Order of two Bloch levels at Z in a tetragonal lattice with space group P4/mmm

A particle in the infinite continuum has H = −∇² + V, with

V = −0.1 C₁ − 0.1 C₂ + 0.05 C₃
C₁ = cos z
C₂ = cos 2z
C₃ = cos x cos 2z + cos y cos 2z

The coordinates are the phases bᵢ·r of the cell's reciprocal basis, so ∇² = ∂x² + ∂y² + 0.25∂z², with energies in units of ħ²b₁²/2m. Reciprocal vectors G = (h, j, l) have integer entries, and |G|² = h² + j² + 0.25l².

At Bloch vector k = (0, 0, 1/2), sector A is even under (x, y, z) → (−x, y, z) and (−y, −x, z), and odd under (y, −x, −z). Sector B is even under (−x, y, z), (−y, −x, z) and (x, y, −z). Bound their lowest levels, E_A and E_B, and Δ = E_B − E_A.

Bounds and percentage ranges are rounded outwards (lower limits down, upper ones up). Percentages, and bounds on Δ for this V, come from the printed numbers.

Term by term, V ≥ v = −(0.1×1 + 0.1×1 + 0.05×2) = −0.3.

Sector A has symmetrized waves of kinetic energy 0.0625, 0.5625, 1.0625, …, of which nine are needed.

function | kinetic energy t | mean square
f₁ = sin(z/2) | 0.0625 | 1/2
f₂ = sin(3z/2) | 0.5625 | 1/2
f₃ = cos x sin(z/2) + cos y sin(z/2) | 1.0625 | 1/2
f₄ = cos x sin(3z/2) + cos y sin(3z/2) | 1.5625 | 1/2
f₅ = sin(5z/2) | 1.5625 | 1/2
f₆ = cos x sin(5z/2) + cos y sin(5z/2) | 2.5625 | 1/2
f₇ = sin(7z/2) | 3.0625 | 1/2
f₈ = sin(9z/2) | 5.0625 | 1/2
f₉ = cos x sin(9z/2) + cos y sin(9z/2) | 6.0625 | 1/2

C₁f₁ = −(1/2) f₁ + (1/2) f₂
C₂f₁ = −(1/2) f₂ + (1/2) f₅
C₃f₁ = −(1/2) f₄ + (1/2) f₆
Vf₁ = 0.05 f₁ − 0.025 f₄ − 0.05 f₅ + 0.025 f₆
C₁f₅ = (1/2) f₂ + (1/2) f₇
C₂f₅ = (1/2) f₁ + (1/2) f₈
C₃f₅ = (1/2) f₃ + (1/2) f₉
Vf₅ = −0.05 f₁ − 0.05 f₂ + 0.025 f₃ − 0.05 f₇ − 0.05 f₈ + 0.025 f₉

So f₁ has energy θ = 0.0625 + 0.05 = 0.1125, and squared couplings (after normalization) w₄ = 0.025² = 0.000625, w₅ = 0.05² = 0.0025 and w₆ = 0.025² = 0.000625. Orthogonal to f₁ and f₅, H ≥ t + v ≥ 0.5625 − 0.3 = 0.2625. So E = 0.1099 is a lower bound if the Schur complement of H − E on f₁ and f₅ is nonnegative. Each other function lowers that by at most the product of its couplings over t + v − E, which leaves 1/2 × [[a, b], [b, c]], with
a = 0.0026 − 0.000625/1.1526 − 0.000625/2.1526 ≥ 0.00176
c = 1.4526 − 0.0025/0.1526 − 0.000625/0.6526 − 0.0025/2.6526 − 0.0025/4.6526 − 0.000625/5.6526 ≥ 1.43366
b = −0.05
As a > 0 and ac ≥ b², E_A ≥ 0.1099. From above, f₁ + u f₅ has energy (0.1125 − 0.1 u + 1.5625 u²)/(1 + u²), and u = 0.034 gives E_A ≤ 0.1108.

Sector B starts at t = 0.0625, 0.5625, 1.0625, …, of which eight are needed.

function | t | mean square
g₁ = cos(z/2) | 0.0625 | 1/2
g₂ = cos(3z/2) | 0.5625 | 1/2
g₃ = cos x cos(z/2) + cos y cos(z/2) | 1.0625 | 1/2
g₄ = cos x cos(3z/2) + cos y cos(3z/2) | 1.5625 | 1/2
g₅ = cos(5z/2) | 1.5625 | 1/2
g₆ = cos x cos(5z/2) + cos y cos(5z/2) | 2.5625 | 1/2
g₇ = cos(7z/2) | 3.0625 | 1/2
g₈ = cos x cos(7z/2) + cos y cos(7z/2) | 4.0625 | 1/2

C₁g₁ = (1/2) g₁ + (1/2) g₂
C₂g₁ = (1/2) g₂ + (1/2) g₅
C₃g₁ = (1/2) g₄ + (1/2) g₆
Vg₁ = −0.05 g₁ − 0.1 g₂ + 0.025 g₄ − 0.05 g₅ + 0.025 g₆
C₁g₂ = (1/2) g₁ + (1/2) g₅
C₂g₂ = (1/2) g₁ + (1/2) g₇
C₃g₂ = (1/2) g₃ + (1/2) g₈
Vg₂ = −0.1 g₁ + 0.025 g₃ − 0.05 g₅ − 0.05 g₇ + 0.025 g₈

Here θ = 0.0625 − 0.05 = 0.0125, and w₂ = 0.1² = 0.01, w₄ = 0.025² = 0.000625, w₅ = 0.05² = 0.0025 and w₆ = 0.025² = 0.000625. Keeping g₁ and g₂, with E = −0.0086 below 1.0625 − 0.3:
a = 0.0211 − 0.003125/1.2711 − 0.000625/2.2711 ≥ 0.01836
c = 0.5711 − 0.000625/0.7711 − 0.0025/1.2711 − 0.0025/2.7711 − 0.000625/3.7711 ≥ 0.56725
|b| = |−0.1 − 0.0025/1.2711| ≤ 0.10197
As a > 0 and ac ≥ b², E_B ≥ −0.0086. From above, g₁ + u g₂ has energy (0.0125 − 0.2 u + 0.5625 u²)/(1 + u²), and u = 0.18 gives E_B ≤ −0.0051.

So far −0.1194 ≤ Δ ≤ −0.115, which already puts B lower. Now let P project on a sector's n functions of least kinetic energy, listed above or not. Ritz's upper bound ignores the rest. Schur's lower bound keeps the couplings to them, but lowers V to −0.3 among them. Aronszajn's lowers W = V + 0.3 ≥ 0 to WP(PWP)⁻¹PW, and also bounds the second level, which Temple's inequality needs.

sector | n | Ritz (upper) | Schur | Aronszajn | Temple | (upper − best lower)/splitting | time
A | 1 | 0.1125 | 0.1094 | 0.1095 | 0.0874 | 2.5% | 5 ms
A | 3 | 0.1125 | 0.1094 | 0.1095 | 0.1040 | 2.5% | 5 ms
A | 8 | 0.1101023 | 0.1101001 | 0.1101001 | 0.1100833 | 0.0019% | 5 ms
B | 1 | 0.013 | −0.025 | −0.021 | −0.031 | 29% | 6 ms
B | 3 | −0.0051 | −0.0087 | −0.0085 | −0.0133 | 2.9% | 5 ms
B | 8 | −0.007948 | −0.008003 | −0.008002 | −0.008227 | 0.046% | 6 ms
B | 18 | −0.00799759 | −0.00799803 | −0.00799802 | −0.00800185 | 0.00036% | 6 ms

Hence −0.11810032 ≤ Δ ≤ −0.11809769, and B is lower. Among all the levels at this k (uncertified), E_A is band 2 and E_B is band 1.

First-order perturbation theory gives Δ = −0.1. Second order gives 0.1125 − 0.003125/1.5 − 0.000625/2.5 ≈ 0.110167 for A, which is provably too high, by 0.054% to 0.057% of |Δ|. For B it gives 0.0125 − 0.01/0.5 − 0.003125/1.5 − 0.000625/2.5 ≈ −0.009833, which is provably too low, by about 1.6% of |Δ|.

By Hellmann–Feynman, ⟨C⟩ is a level's slope in that term's amplitude. The means in the converged states are uncertified, and the last column is proved.

term | mean in f₁ | in state A | in g₁ | in state B | Δ without the term
C₁ | −1/2 | −0.50 | 1/2 | 0.66 | [−0.000001, 0.000001]
C₂ | 0 | 0.03 | 0 | 0.21 | [−0.0991, −0.0990]
C₃ | 0 | −0.03 | 0 | −0.03 | [−0.119, −0.118]